H beside a point charge of −0.25 at a separation of 1: a two-sided bound from Temple's inequality, and the terms that raise the lower bound

An electron moves around two fixed point charges on the z axis: A, of charge 1, at z = −0.5, and B, of charge −0.25, at z = 0.5. Its distances are a from A and b from B. E is the ground-state energy. In atomic units, without the constant Coulomb energy between A and B,
  H = −∇²/2 + V, with V = 1/(4b) − 1/a.
The task is to bound E from both sides, without a basis set. Proved bounds are rounded outwards at each step, starting from unrounded values. The window and the final percentages come from the printed energies, and a number after “at most” is rounded up.

Use the prolate spheroidal coordinates λ = a + b and μ = a − b, and let p = λ² − μ², so that λ ≥ 1, −1 ≤ μ ≤ 1 and V = 5μ/(2p) − 3λ/(2p). The lowest state is unique and has no nodes, so it is a function of λ and μ. With Δ = ∇²,
  |∇λ|² = 4(λ² − 1)/p, |∇μ|² = 4(1 − μ²)/p, ∇λ·∇μ = 0, Δλ = 8λ/p, Δμ = −8μ/p.

Let E₁ be the next level among states of this form, or the start of their continuum if there is none. On these states (H − E)(H − E₁) ≥ 0, as no level lies between. For a trial state with mean ⟨H⟩ < E₁ and variance σ² = ⟨H²⟩ − ⟨H⟩², that gives
  ⟨H⟩ − σ²/(E₁ − ⟨H⟩) ≤ E ≤ ⟨H⟩ (Temple's inequality).
E₁ may be replaced by a proved lower bound that is still above ⟨H⟩, but not by a variational estimate, which is too high. So first bound E₁ from below.

Leaving out the nonnegative term 1/(4b) can only lower each level. What is left is K = −∇²/2 − 1/a. This is hydrogen-like, with levels −1/(2n²), and among all states with this angular momentum about the axis there is one with n = 1 below those with n = 2. This proves E₁ ≥ −0.125.

So use E₁ ≥ −0.125. Now take ψ = P exp(−S). For any function g,
  H(g exp(−S)) = (Wg + ∇S·∇g − Δg/2) exp(−S), with W = V + ΔS/2 − |∇S|²/2.
The variance is the mean square of Hψ/ψ − ⟨H⟩, the deviation of the local energy. Each round shows how much of it lies in a few regions, but chooses its term by scanning a fixed list of 19 terms for P and 3 for S. A constant in a denominator is tried at two values, and the better is used. Terms are ranked by the lower bound that they give. The best term, one of the next four, the one with the lowest ⟨H⟩ and a few drawn at random are shortlisted and optimized more thoroughly, and the best of them is kept. A large variational calculation, which is no part of the proof, is done first to set the regions and the constants, to measure gains and to judge when to stop.
The tables below are only computed. Those of the shortlists use unrounded values, and leave out near-ties with the best. For each state that is kept, P is optimized again after S is rounded, and ⟨H⟩ and σ² are enclosed by quadrature with rigorous error bounds.

Start with S = 0.424λ + 0.59μ and P = 1. The local energy is
  W = −0.359552(λ² − 1)/p − 0.6962(1 − μ²)/p + 0.196λ/p + 0.14μ/p,
so its mean and variance follow from those of its terms, which are shown rounded:
  term | mean | covariances with the terms so far
  (λ² − 1)/p | 0.8936 | 0.02284
  (1 − μ²)/p | 0.1064 | −0.02284, 0.02284
  λ/p | 0.3789 | −0.03021, 0.03021, 0.08190
  μ/p | −0.0628 | 0.00650, −0.00650, −0.03885, 0.04765
Then ⟨H⟩ ≈ −0.329899 and σ² ≤ 0.00117. Temple's correction is at most 0.00117/0.204 ≤ 0.00574, which proves −0.33564 ≤ E ≤ −0.32989.

Round 1. Of five regions, which may overlap, those with the most variance are:
  region | probability | share of σ² | mean deviation there
  a < 0.6 | 9% | 43% | −0.023
  b < 0.5 | 1% | 38% | 0.07
  μ > 0.5 | 8% | 43% | 0.038
With S = αλ + βμ, some shortlisted terms for P have these values of ∇S·∇g − Δg/2:
  g = μ²: (−4 + 8βμ + 12μ² − 8βμ³)/p
  g = μ: (4β + 4μ − 4βμ²)/p
  g = λ³: (12λ − 12αλ² − 24λ³ + 12αλ⁴)/p
  g = λ²μ²: (−4λ² + 4μ² − 8αλμ² + 8βλ²μ + 8αλ³μ² − 8βλ²μ³)/p
  g = λμ⁴: (12λ(3μ⁴ − 2μ²) + 16βλ(μ³ − μ⁵) + 4αμ⁴(λ² − 1))/p
  g = μ/λ: (4μ/λ³ + 4αμ/λ² + 4β/λ + 4μ/λ − 4αμ − 4βμ²/λ)/p
With all the parameters optimized again for each shortlisted term:
  term | its coefficient | ⟨H⟩ | σ² | lower bound
  μ² in P | −0.028 | −0.329838 | 2.19×10⁻⁴ | −0.33091
  μ in P | −0.25 | −0.329830 | 1.73×10⁻⁴ | −0.33068
  λ³ in P | 0.00030 | −0.329276 | 0.00121 | −0.33519
  λ²μ² in P | −0.0020 | −0.329732 | 0.00113 | −0.33527
  μ² in S | 0.028 | −0.329838 | 2.16×10⁻⁴ | −0.33089
  λμ⁴ in P | −0.0089 | −0.329919 | 7.49×10⁻⁴ | −0.33357
  μ/λ in P | −0.020 | −0.329831 | 0.00110 | −0.33520
Keep μ in P, although λμ⁴ in P gives a lower ⟨H⟩. Rounded, S = 0.435λ + 0.36μ and P = 1 − 0.247μ.
Then ⟨H⟩ ≈ −0.3298269 and σ² ≤ 1.74×10⁻⁴. Temple's correction is at most 1.74×10⁻⁴/0.204 ≤ 8.53×10⁻⁴, which proves −0.330680 ≤ E ≤ −0.329826.

Round 2. Of five regions, which may overlap, those with the most variance are:
  region | probability | share of σ² | mean deviation there
  a < 0.6 | 10% | 26% | 0.007
  λ > 6.84 | 7% | 22% | −0.023
  μ < −0.93 | 8% | 13% | 0.002
With S = αλ + βμ, some shortlisted terms for P have these values of ∇S·∇g − Δg/2:
  g = 1/(2 + λ): (4α(1 − λ²)/(2 + λ)² + 4λ/(2 + λ)² + 4(1 − λ²)/(2 + λ)³)/p
  g = 1/(10 + λ − μ): (4(λ + μ)/(10 + λ − μ)² + 4α(1 − λ²)/(10 + λ − μ)² + 4β(1 − μ²)/(10 + λ − μ)² + 4(μ² − λ²)/(10 + λ − μ)³)/p
With all the parameters optimized again for each shortlisted term:
  term | its coefficient | ⟨H⟩ | σ² | lower bound
  μ/λ in P | −0.0094 | −0.3298719 | 1.47×10⁻⁴ | −0.330592
  1/(2 + λ) in P | 0.28 | −0.3300854 | 2.23×10⁻⁵ | −0.330194
  λ²μ² in P | 0.00080 | −0.3298712 | 1.58×10⁻⁴ | −0.330644
  μ² in S | −0.0047 | −0.3298326 | 1.71×10⁻⁴ | −0.330666
  1/(10 + λ − μ) in P | 2.5 | −0.3299303 | 1.28×10⁻⁴ | −0.330553
  λ³ in P | 0.00022 | −0.3299952 | 1.05×10⁻⁴ | −0.330508
Keep 1/(2 + λ) in P. Rounded, S = 0.417λ + 0.355μ and P = 1 − 0.277μ + 0.28/(2 + λ).
Then ⟨H⟩ ≈ −0.3300838 and σ² ≤ 2.28×10⁻⁵. Temple's correction is at most 2.28×10⁻⁵/0.205 ≤ 1.12×10⁻⁴, which proves −0.330196 ≤ E ≤ −0.330083.

Round 3. Of five regions, which may overlap, those with the most variance are:
  region | probability | share of σ² | mean deviation there
  a < 0.6 | 10% | 19% | 0.0037
  μ < −0.93 | 8% | 15% | 0.0033
  μ > 0.5 | 8% | 34% | −0.007
With S = αλ + βμ, some shortlisted terms for P have these values of ∇S·∇g − Δg/2:
  g = λμ: (4αμ(λ² − 1) + 4βλ(1 − μ²))/p
  g = 1/(2 + λ − μ): (4(λ + μ)/(2 + λ − μ)² + 4α(1 − λ²)/(2 + λ − μ)² + 4β(1 − μ²)/(2 + λ − μ)² + 4(μ² − λ²)/(2 + λ − μ)³)/p
  g = 1/λ: (4/λ³ + 4α/λ² − 4α)/p
  g = λ²: (4 − 8αλ − 12λ² + 8αλ³)/p
  g = 1/λ²: (12/λ⁴ + 8α/λ³ − 4/λ² − 8α/λ)/p
With all the parameters optimized again for each shortlisted term:
  term | its coefficient | ⟨H⟩ | σ² | lower bound
  λμ in P | 0.0068 | −0.33010065 | 8.07×10⁻⁶ | −0.3301400
  1/(2 + λ − μ) in P | −0.087 | −0.33010936 | 3.94×10⁻⁶ | −0.3301286
  1/λ in P | 0.0060 | −0.33008372 | 2.19×10⁻⁵ | −0.3301903
  λ² in P | 0.0014 | −0.33009866 | 1.39×10⁻⁵ | −0.3301666
  1/λ² in P | 0.0018 | −0.33008412 | 2.20×10⁻⁵ | −0.3301914
  μ/λ in P | −0.0093 | −0.33010721 | 4.51×10⁻⁶ | −0.3301292
Keep 1/(2 + λ − μ) in P. Rounded, S = 0.4144λ + 0.365μ and P = 1 − 0.256μ + 0.4/(2 + λ) − 0.0855/(2 + λ − μ).
Then ⟨H⟩ ≈ −0.33010912 and σ² ≤ 4.07×10⁻⁶. Temple's correction is at most 4.07×10⁻⁶/0.205 ≤ 1.99×10⁻⁵, which proves −0.3301291 ≤ E ≤ −0.3301091.

Round 4. Of five regions, which may overlap, those with the most variance are:
  region | probability | share of σ² | mean deviation there
  b < 0.5 | 1% | 20% | 0.0059
  λ > 6.84 | 8% | 14% | −0.0024
  μ > 0.5 | 8% | 24% | −0.0007
With S = αλ + βμ, some shortlisted terms for P have these values of ∇S·∇g − Δg/2:
  g = μ²/λ: (−4/λ + 4μ²/λ³ + 4αμ²/λ² + 8βμ/λ + 12μ²/λ − 4αμ² − 8βμ³/λ)/p
With all the parameters optimized again for each shortlisted term:
  term | its coefficient | ⟨H⟩ | σ² | lower bound
  μ² in S | no gain (meaning under about 1% of what is left to gain)
  λ² in P | 0.00053 | −0.33011249 | 2.54×10⁻⁶ | −0.3301249
  μ⁴ in S | −0.00027 | −0.33010933 | 3.85×10⁻⁶ | −0.3301281
  λμ in P | 0.0033 | −0.33011087 | 2.18×10⁻⁶ | −0.3301215
  1/λ² in P | 0.00051 | −0.33010903 | 3.96×10⁻⁶ | −0.3301284
  μ²/λ in P | 0.0037 | −0.33010986 | 2.35×10⁻⁶ | −0.3301213
Keep μ²/λ in P, although λ² in P gives a lower ⟨H⟩. Rounded, S = 0.415λ + 0.353μ and P = 1 − 0.2665μ + 0.38/(2 + λ) − 0.09/(2 + λ − μ) + 0.0037μ²/λ.
Then ⟨H⟩ ≈ −0.33010977 and σ² ≤ 2.39×10⁻⁶. Temple's correction is at most 2.39×10⁻⁶/0.205 ≤ 1.17×10⁻⁵, which proves −0.3301215 ≤ E ≤ −0.3301097.

Round 5. Of five regions, which may overlap, those with the most variance are:
  region | probability | share of σ² | mean deviation there
  λ > 6.84 | 8% | 32% | −0.0028
  μ < −0.93 | 8% | 11% | 0.0005
  μ > 0.5 | 8% | 24% | −0.0012
With S = αλ + βμ, some shortlisted terms for P have these values of ∇S·∇g − Δg/2:
  g = λ: (4α(λ² − 1) − 4λ)/p
With all the parameters optimized again for each shortlisted term:
  term | its coefficient | ⟨H⟩ | σ² | lower bound
  μ/λ in P | no gain
  λ in P | 0.0086 | −0.330111222 | 1.46×10⁻⁶ | −0.33011834
  λμ in P | 0.0024 | −0.330111494 | 1.35×10⁻⁶ | −0.33011808
  λ² in P | 0.00055 | −0.330113504 | 7.68×10⁻⁷ | −0.33011725
Keep λ² in P. Rounded, S = 0.419λ + 0.352μ and P = 1 − 0.2654μ + 0.332/(2 + λ) − 0.081/(2 + λ − μ) + 0.0037μ²/λ + 0.00055λ².
Then ⟨H⟩ ≈ −0.330113514 and σ² ≤ 7.68×10⁻⁷. Temple's correction is at most 7.68×10⁻⁷/0.205 ≤ 3.75×10⁻⁶, which proves −0.33011727 ≤ E ≤ −0.33011351.

Round 6. Of five regions, which may overlap, those with the most variance are:
  region | probability | share of σ² | mean deviation there
  b < 0.5 | 1% | 19% | 0.0015
  λ > 6.84 | 8% | 28% | 0.0009
  μ > 0.5 | 8% | 40% | −0.0003
With S = αλ + βμ, some shortlisted terms for P have these values of ∇S·∇g − Δg/2:
  g = μ⁴: (8(5μ⁴ − 3μ²) + 16β(μ³ − μ⁵))/p
  g = λμ²: (4λ(2μ² − 1) + 8βλ(μ − μ³) + 4αμ²(λ² − 1))/p
  g = 1/(10 + λ): (4α(1 − λ²)/(10 + λ)² + 4λ/(10 + λ)² + 4(1 − λ²)/(10 + λ)³)/p
With all the parameters optimized again for each shortlisted term:
  term | its coefficient | ⟨H⟩ | σ² | lower bound
  μ⁴ in P | 0.00017 | −0.330113493 | 7.49×10⁻⁷ | −0.33011714
  λμ² in P | −0.00022 | −0.330113534 | 7.54×10⁻⁷ | −0.33011721
  1/(10 + λ) in P | −0.68 | −0.330113330 | 6.42×10⁻⁷ | −0.33011646
  λμ in P | 0.0015 | −0.330113413 | 5.96×10⁻⁷ | −0.33011632
  1/λ in P | 0.00073 | −0.330113433 | 7.75×10⁻⁷ | −0.33011721
  1/(10 + λ − μ) in P | −0.55 | −0.330113472 | 5.45×10⁻⁷ | −0.33011613
  μ² in P | −0.0081 | −0.330113794 | 6.05×10⁻⁷ | −0.33011675
Keep 1/(10 + λ − μ) in P, although μ² in P gives a lower ⟨H⟩. Rounded, S = 0.421λ + 0.354μ and P = 1 − 0.25μ + 0.327/(2 + λ) − 0.063/(2 + λ − μ) + 0.0028μ²/λ + 0.00054λ² − 0.52/(10 + λ − μ).
Then ⟨H⟩ ≈ −0.330113575 and σ² ≤ 5.27×10⁻⁷. Temple's correction is at most 5.27×10⁻⁷/0.205 ≤ 2.58×10⁻⁶, which proves −0.33011616 ≤ E ≤ −0.33011357.

Round 7. Of five regions, which may overlap, those with the most variance are:
  region | probability | share of σ² | mean deviation there
  λ > 6.84 | 8% | 37% | 0.0003
  μ < −0.93 | 8% | 14% | −0.00049
  μ > 0.5 | 8% | 37% | 0.0006
With S = αλ + βμ, some shortlisted terms for P have these values of ∇S·∇g − Δg/2:
  g = μ⁵: (−40μ³ + 20βμ⁴ + 60μ⁵ − 20βμ⁶)/p
  g = μ³: (12(2μ³ − μ) + 12β(μ² − μ⁴))/p
With all the parameters optimized again for each shortlisted term:
  term | its coefficient | ⟨H⟩ | σ² | lower bound
  1/(10 + λ) in P | 6.1 | −0.330114366 | 1.47×10⁻⁷ | −0.33011508
  μ⁵ in P | −0.000072 | −0.330113401 | 5.50×10⁻⁷ | −0.33011608
  1/λ in P | −0.0024 | −0.330113712 | 4.41×10⁻⁷ | −0.33011586
  μ³ in P | −0.00018 | −0.330113329 | 5.48×10⁻⁷ | −0.33011600
Keep 1/(10 + λ) in P. Rounded, S = 0.408λ + 0.36μ and P = 1 − 0.2593μ + 0.326/(2 + λ) − 0.045/(2 + λ − μ) + 0.00334μ²/λ − 0.000002λ² − 4.64/(10 + λ − μ) + 6.19/(10 + λ).
Then ⟨H⟩ ≈ −0.3301143680 and σ² ≤ 1.49×10⁻⁷. Temple's correction is at most 1.49×10⁻⁷/0.205 ≤ 7.27×10⁻⁷, which proves −0.330115095 ≤ E ≤ −0.330114367.
The last table's best bound is within the search's tolerance of the large calculation's E, so stop here.

The window is 7.3×10⁻⁷ wide, at most 2.3×10⁻⁶ of the binding energy below the continuum at 0. The large variational calculation gives E ≈ −0.330114412 and E₁ ≤ −0.073 (computed). So 94% of the window lies below E, and a better bound on E₁ could cut Temple's correction by at most 21%.